Band bottom of a body-centred orthorhombic array of quantum dots with space group Immm

A particle in the infinite continuum has H = −∇²/(4π²) + V. The cell is spanned by perpendicular vectors of lengths 1, 0.8 and 1.25, with the extra translation (1/2, 1/2, 1/2). With centres in fractional coordinates, V = −8 in balls of radius 0.08 centred at (1/4, 1/4, 1/4), (1/4, 1/4, 3/4), (1/4, 3/4, 1/4) and (1/4, 3/4, 3/4); V = −15 in a ball of radius 0.12 centred at (0, 0, 0); and V = 0 elsewhere. Bound its least energy E₀.

Bounds are rounded outwards (lower ones down, upper ones up), and each term in a sum's upper bound is rounded up. Percentage widths come from the printed numbers.

The balls fill f = 8×(4π/3)×0.08³ ≈ 0.01716 and 2×(4π/3)×0.12³ ≈ 0.014476 of the cell. So ⟨V⟩ ≈ −0.3544, its variance is σ² ≈ 4.230, and −15 ≤ E₀ ≤ −0.35. Wave vectors are listed in the reciprocal basis, so exp(2πi G·r) is periodic for integers G = (h, j, l) with h + j + l even, and |G|² = h² + 1.5625j² + 0.64l². The ground state is periodic, and every wave but the constant has kinetic energy t = |G|² ≥ 1.64. Temple's bound fails, since 1.64 − 15 doesn't exceed ⟨V⟩. Capping all those t at 1.64 lowers H to 1.64 + V minus 1.64 times the projector on the constant. So E is a lower bound if 1.64 + V − E is positive, with harmonic mean at least 1.64. At E = −13.39 that mean is 1/(0.01716/7.03 + 0.014476/0.03 + 0.968364/15.03) ≈ 1.820.

The Fourier coefficients are V(G) = Σ V f F S, where F = 3(sin x − x cos x)/x³ at x = 2π|G| × radius, and S is the mean of exp(−2πi G·r) over the centres. Let w sum |V(G)|² over a set of equivalent G, so that by Parseval the w total σ². Off the constant, H ≥ t − 15, so by the Schur complement any E below −13.36 with Σ w/(t − 15 − E) ≤ ⟨V⟩ − E is a lower bound. Try E = −13.38, with F and w calculated from unrounded values:

G | count | t | x | F | S | w | w/(t − 1.62) ≤
(1, 0, 1) | 4 | 1.64 | 0.64, 0.97 | 0.959, 0.910 | 0, 1 | 0.15613 | 7.807
(0, 1, 1) | 4 | 2.2025 | 0.75, 1.12 | 0.945, 0.880 | 0, 1 | 0.146 | 0.251
(0, 0, 2) | 2 | 2.56 | 0.80, 1.21 | 0.937, 0.862 | −1, 1 | 0.00686 | 0.008
(1, 1, 0) | 4 | 2.5625 | 0.80, 1.21 | 0.937, 0.862 | 0, 1 | 0.140 | 0.149
(2, 0, 0) | 2 | 4 | 1.01, 1.51 | 0.903, 0.790 | −1, 1 | 0.00456 | 0.002
(1, 1, 2) | 8 | 5.1225 | 1.14, 1.71 | 0.876, 0.737 | 0, 1 | 0.205 | 0.059
(2, 1, 1) | 8 | 6.2025 | 1.25, 1.88 | 0.852, 0.689 | 0, 1 | 0.179 | 0.040
(0, 2, 0) | 2 | 6.25 | 1.26, 1.88 | 0.851, 0.687 | −1, 1 | 0.00210 | 0.001

The remaining 3.39, or 80% of σ², has t ≥ 6.56 and adds at most 0.687. The total, 9.004, is under ⟨V⟩ − E ≥ 13.025, so E₀ ≥ −13.38, which beats −13.39.

Now keep all waves below t = Λ, and write [g] for a function's matrix in them. Schur's bound subtracts ([V²] − [V]²)/(Λ − 15 − E) from [V]. Capping the kinetic energy at Λ replaces [V] by [1/(Λ + V − E)]⁻¹ − Λ + E, since a positive g is at least [1/g]⁻¹. Either way, E is a lower bound if t plus that matrix has no eigenvalue below E.

waves | Λ | Ritz (upper) | Schur | capped | width/(⟨V⟩ − E₀) | time
1 | 1.64 | −0.35 | −13.68 | −13.39 | 233% | 4 ms
15 | 4 | −0.96 | −13.50 | −11.40 | 186% | 5 ms
55 | 8.81 | −2.91 | −12.01 | −8.61 | 102% | 11 ms
147 | 17.6 | −4.94 | −8.47 | −6.84 | 34% | 36 ms
395 | 33.3 | −5.90 | −6.47 | −6.32 | 7.5% | 0.2 s
993 | 61.4 | −5.96 | −6.18 | −6.15 | 3.4% | 2.3 s

So −6.15 ≤ E₀ ≤ −5.96. The table's percentages take ⟨V⟩ − E₀ as 5.6056. From 147 waves on, the width falls about as Λ^−1.8. The Ritz state has kinetic energy 5.8, and 0.0014% and 78% of its weight in the two sets of balls, which fill 1.7% and 1.4%.

Second-order perturbation theory has Σw/t ≈ 0.095 + 0.066 + 0.003 + 0.055 + 0.001 + 0.040 + 0.029 + 0.0003, plus at most 0.517. Its energy, in [−1.17, −0.64], is provably too high.

At other strengths:

V scaled by | ⟨V⟩ | capped, one wave | E₀ from 395 waves
−1 | 0.35 | 0.04 | [0.159, 0.170]
0.25 | −0.09 | −2.16 | [−0.155, −0.149]
1 | −0.35 | −13.39 | [−6.32, −5.90]
4 | −1.42 | −58.39 | [−48.8, −45.9]